Positive kernels for the spin-1 chain with Ising couplings (2/3)^(r − 1), short-range XX bonds and short-range Ising bonds

Each site n ∈ ℤ has a spin Sₙ of length 1 (ħ = 1), and

H = Σₙ Σᵣ J(r) SᶻₙSᶻₙ₊ᵣ + Σₙ [0.25 (SˣₙSˣₙ₊₁ + SʸₙSʸₙ₊₁) + 0.5 SᶻₙSᶻₙ₊₁],

with J(r) = (2/3)^(r − 1) for every r ≥ 1. Bound the ground-state energy per site, e, with no cut-off on the range.

Bounds are rounded outwards (lower ones down, upper ones up), and each term of a lower bound is rounded down. Gaps and percentages come from the printed numbers.

For a block of ℓ adjacent spins with total spin T, let Q(ℓ) = (Tᶻ)² ≥ 0. Summed over positions, it holds each pair at distance r < ℓ with weight 2(ℓ − r), and each (Sᶻₙ)² with weight ℓ. Since J = 1, 2/3, 4/9, 8/27, 16/81, 32/243, … is convex, the numbers a(ℓ) = [J(ℓ − 1) − 2J(ℓ) + J(ℓ + 1)]/2 are positive: a(4) = 2/81, a(5) = 4/243, a(6) = 8/729, a(7) = 16/2187, …. Per site, the sum of a(ℓ)Q(ℓ) over ℓ ≥ 4 is ½G(0) (Sᶻₙ)² + Σᵣ G(r) SᶻₙSᶻₙ₊ᵣ, where G equals J for r ≥ 3 and continues inwards along a straight line, G(2) = 16/27, G(1) = 20/27 and G(0) = 8/9. G is called a positive kernel because this operator is nonnegative.

Taking that operator out of H leaves J − G = 7/27 at r = 1 and 2/27 at r = 2, the short-range terms, and the self-energy −(4/9) (Sᶻₙ)². This is the sum of the translates of

K = (41/108) (Sᶻ₁Sᶻ₂ + Sᶻ₂Sᶻ₃) + (2/27) Sᶻ₁Sᶻ₃ + (1/8) (Sˣ₁Sˣ₂ + Sʸ₁Sʸ₂ + Sˣ₂Sˣ₃ + Sʸ₂Sʸ₃) − (4/27) [(Sᶻ₁)² + (Sᶻ₂)² + (Sᶻ₃)²],

and so at least K's lowest level per site. The sectors of K begin at −0.821 for total Sᶻ = 0 (7 states), −1.16222 for ±1 (6), −0.303 for ±2 (3) and 7/18 ≈ 0.389 for ±3 (1). So e ≥ −1.1623.

A matrix-product state of bond dimension 24, with blocks of over 49 spins bounded piecewise by Cauchy–Schwarz, gives e ≤ −1.12180. It has ⟨Q(4)⟩ = 0.02, ⟨Q(5)⟩ = 0.98, ⟨Q(6)⟩ = 0.02, ⟨Q(7)⟩ = 0.98 and ⟨Q(12)⟩ = 0.02. Its Σ a(ℓ)⟨Q(ℓ)⟩ over 4 ≤ ℓ ≤ 49 is 0.030, which is 74% of the gap from −1.12180 down to −1.1623.

Using only blocks with ℓ ≥ 6 gives G(0), …, G(4) ≈ 0.5267, 0.4609, 0.3951, 0.3292, 0.2634, so J − G ≈ 0.5391, 0.2716, 0.1152, 0.0329. Sharing each remaining term unevenly among its copies on five spins gives

K = 0.18 Sᶻ₁Sᶻ₂ + 0.33955 Sᶻ₂Sᶻ₃ + 0.33955 Sᶻ₃Sᶻ₄ + 0.18 Sᶻ₄Sᶻ₅ + 0.2 Sᶻ₁Sᶻ₃ − 0.1284 Sᶻ₂Sᶻ₄ + 0.2 Sᶻ₃Sᶻ₅ + 0.06 Sᶻ₁Sᶻ₄ + 0.0552 Sᶻ₂Sᶻ₅ + 0.0329 Sᶻ₁Sᶻ₅ + 0.06 (Sˣ₁Sˣ₂ + Sʸ₁Sʸ₂) + 0.065 (Sˣ₂Sˣ₃ + Sʸ₂Sʸ₃) + 0.065 (Sˣ₃Sˣ₄ + Sʸ₃Sʸ₄) + 0.06 (Sˣ₄Sˣ₅ + Sʸ₄Sʸ₅) − 0.16 (Sᶻ₂)² + 0.0566 (Sᶻ₃)² − 0.16 (Sᶻ₄)².

The lowest sectors of K begin at −1.13437 for total Sᶻ = 0, −1.13524 for ±1, −1.052 for ±2 and −0.971 for ±3. So e ≥ −1.1353 − 0.0001 (rounding of the couplings) = −1.1354.

Below, couplings that fit in a cluster are bounded by minimizing over density matrices with equal left and right marginals. The longer ones are each set to their least value, −J(r), or absorbed in a kernel that equals J at those distances. It is the straight line, or an optimized one that may hold any squares of weighted sums of 25 adjacent spins. A gap is the distance to −1.12180 as a fraction of |e| ≈ 1.12180.

spins | ΣJ beyond the cluster | bond by bond | gap | straight line | gap | optimized | gap | its time
3 | 1.3 | −2.267 | 102% | −1.155 | 3.0% | −1.1253 | 0.31% | 0.1 s
4 | 0.89 | −2.188 | 95% | −1.154 | 2.9% | −1.1238 | 0.18% | 0.2 s
5 | 0.59 | −1.601 | 43% | −1.1352 | 1.2% | −1.12207 | 0.024% | 0.4 s

Altogether −1.12207 ≤ e ≤ −1.12180. The lower bound comes from the table's optimized entry for five spins, by a separate certificate that is not printed. On five spins the optimized kernel leaves a gap of 0.00027, 1775 times smaller than the 0.47920 from bounding far bonds one by one. The kernels there, and the uncertified means of SᶻₙSᶻₙ₊ᵣ, are:

r | J | straight-line G | optimized G | mean with the optimized G | in the trial state
0 | – | 0.53 | 0.48 | – | –
1 | 1.0 | 0.46 | 0.46 | −0.976 | −0.977
2 | 0.67 | 0.40 | 0.41 | 0.968 | 0.969
3 | 0.44 | 0.33 | 0.34 | −0.968 | −0.969
4 | 0.30 | 0.26 | 0.27 | 0.969 | 0.969